Sturmian bounds for Li₄H₃¹⁴⁺ as a piece of the triangular lattice

Nuclei 1–7, of charges 3, 1, 3, 1, 1, 3, 3, are fixed in the xy plane at (0,1), (1,0), (1,2), (2,3), (3,0), (3,2) and (4,1), with x in units of 0.25 and y in units of 0.25√3. An electron in ℝ³, at distances r₁, …, r₇ from them, has H = −½Δ − 3/r₁ − 1/r₂ − 3/r₃ − 1/r₄ − 1/r₅ − 3/r₆ − 3/r₇ in atomic units. We enclose its ground energy E.

Bounds are rounded outwards (lower ones down, upper ones up), and the ratios Mv/v up for E's lower bound and down for its upper one. Gaps and percentages of −E come from the printed bounds.

The point group C₂v makes the sites within {1,7}, {2,5} and {3,6} equivalent. The table gives the distances Rᵢⱼ, the potential of the other charges Zⱼ, and ⟨H⟩ (rounded up) in each nucleus's own 1s orbital. Distances, overlaps and matrices are shown rounded, but used unrounded.
site | to 1 | to 2 | to 3 | to 4 | to 5 | to 6 | to 7 | Σ Zⱼ/Rᵢⱼ | 1s energy
1 | 0 | 0.5 | 0.5 | 1 | 0.866 | 0.866 | 1 | 16.6 | −19.9
2 | 0.5 | 0 | 0.866 | 1.32 | 0.5 | 1 | 0.866 | 18.7 | −11.5
3 | 0.5 | 0.866 | 0 | 0.5 | 1 | 0.5 | 0.866 | 19.6 | −22.2
4 | 1 | 1.32 | 0.5 | 0 | 1.32 | 0.5 | 1 | 19.5 | −11.5
Site 3 gives E ≤ −22.2, and merging all 15 units of charge gives E ≥ −112.5.

In the inner product of −½Δ + k²/2, k/rᵢ = Σₙ Pᵢₙ/n, where Pᵢₙ projects on the n² Sturmians of shell n about site i (hydrogen orbitals, all with exponent k). So H ≥ −k²/2 exactly when K = Σ ZᵢPᵢₙ/n is at most k (Birman–Schwinger). Past shell N, replacing 1/n by 1/(N+1) raises K and gives a lower bound on E, while replacing it by 0 gives an upper bound. As Σₙ Pᵢₙ = 1, either leaves a finite matrix.

For N = 1, K ≤ 7.5 + ½Σ ZᵢPᵢ₁, and that sum's nonzero eigenvalues are those of Mᵢⱼ = S(Rᵢⱼ)Zⱼ, with the overlap S(R) = (1+kR)e^(−kR). For a positive v, the top one lies between the least and greatest (Mv)ᵢ/vᵢ (Collatz–Wielandt). At k = 9.3, S(0.5) = 0.054, S(0.866) = 0.0029, S(1) = 0.00094 and the rest are under 0.0005. Here are M, with its columns summed over equivalent sites, and a v:
M | 1,7 | 2,5 | 3,6 | 4 | v | Mv/v
1 | 3.003 | 0.057 | 0.171 | 0.001 | 1 | 3.232
2 | 0.171 | 1.054 | 0.011 | <0.001 | 1 | 1.237
3 | 0.171 | 0.004 | 3.162 | 0.054 | 1 | 3.391
4 | 0.006 | <0.001 | 0.324 | 1 | 1 | 1.330
So K ≤ 7.5 + 3.391/2 ≤ 9.3, and E ≥ −43.245.
For the upper bound, K ≥ Σ ZᵢPᵢ₁. At k = 4.8, S(0.5) = 0.308, S(0.866) = 0.081, S(1) = 0.048 and S(1.32) = 0.013. Here are M, with its columns summed over equivalent sites, and a v:
M | 1,7 | 2,5 | 3,6 | 4 | v | Mv/v
1 | 3.143 | 0.389 | 1.168 | 0.048 | 2 | 5.112
2 | 1.168 | 1.308 | 0.385 | 0.013 | 1 | 4.812
3 | 1.168 | 0.128 | 3.925 | 0.308 | 3 | 4.849
4 | 0.286 | 0.026 | 1.851 | 1 | 1 | 7.150
So K reaches 4.812 ≥ 4.8, and E ≤ −11.52.

More shells, with k tuned, give these bounds in interval arithmetic. Only functions invariant under C₂v are needed, as the ground state is positive.
N | functions | tail 15/(N+1) | lower | upper | gap/(−E) | time
1 | 4 | 15/2 | −41.9 | −11.9 | 118% | 50 ms
2 | 15 | 5 | −29.0 | −17.7 | 45% | 40 ms
3 | 37 | 15/4 | −26.3 | −22.2 | 16% | 50 ms
4 | 73 | 3 | −25.7 | −24.3 | 5.5% | 50 ms
6 | 202 | 15/7 | −25.45 | −25.16 | 1.1% | 0.1 s
8 | 430 | 5/3 | −25.39 | −25.27 | 0.47% | 0.4 s
12 | 1295 | 15/13 | −25.362 | −25.323 | 0.15% | 3.3 s
14 | 1988 | 1 | −25.357 | −25.330 | 0.11% | 7.4 s
From N = 8 to 14 the gap falls like N^−2.7. The upper bound passes site 3's −22.2 by N = 4. An uncertified Ritz calculation in 373 Gaussians gives −25.347.

A cut only misprices the weight beyond it. Here, uncertified, are the N = 14 trial state's weights ⟨Pᵢₙ⟩ in percent, the Gaussians' ⟨1/rᵢ⟩ = −∂E/∂Zᵢ, and the same derivative of the N = 2 lower bound.
site | n=1 | 2 | 3 | 4 | 5 | 6 | n>6 | ⟨1/rᵢ⟩ | at N=2
1 | 10.8 | 22.3 | 31.4 | 22.1 | 7.7 | 2.2 | 3.5 | 1.83 | 2.66
2 | 1.5 | 9.7 | 26.0 | 32.5 | 18.6 | 5.1 | 6.6 | 1.29 | 2.05
3 | 36.8 | 35.0 | 19.2 | 5.8 | 1.5 | 0.5 | 1.2 | 2.85 | 3.82
4 | 5.2 | 25.4 | 40.3 | 20.7 | 4.3 | 1.4 | 2.7 | 1.72 | 2.31
So ⟨−½Δ⟩ ≈ −25.35 + 6×1.83 + 2×1.29 + 6×2.85 + 1.72 ≈ 7.0. Cutting only some sites from 8 shells to 2 drops the lower bound from −25.39 to −26.76 for {1,7} (5.4% of −E), −26.15 for {2,5} (3.0%), −25.78 for {3,6} (1.5%) and −25.55 for {4} (0.63%).

Multiplying every length by t, at N = 8, with the nuclear repulsion U ≥ 137.1/t:
t | E | gap/(−E) | E + U at least
0.25 | [−60.885, −60.843] | 0.069% | 487
0.5 | [−40.814, −40.754] | 0.15% | 233
0.75 | [−31.126, −31.042] | 0.27% | 151
1 | [−25.39, −25.27] | 0.47% | 111
1.25 | [−21.60, −21.43] | 0.79% | 88.0
1.5 | [−18.90, −18.68] | 1.2% | 72.5
2 | [−15.35, −14.99] | 2.4% | 53.2
E rises with t (Lieb–Simon), so each row's lower bound holds out to the next, starting from −112.5 at t = 0. That keeps E + U above Li²⁺'s −4.5 for all t ≤ 2.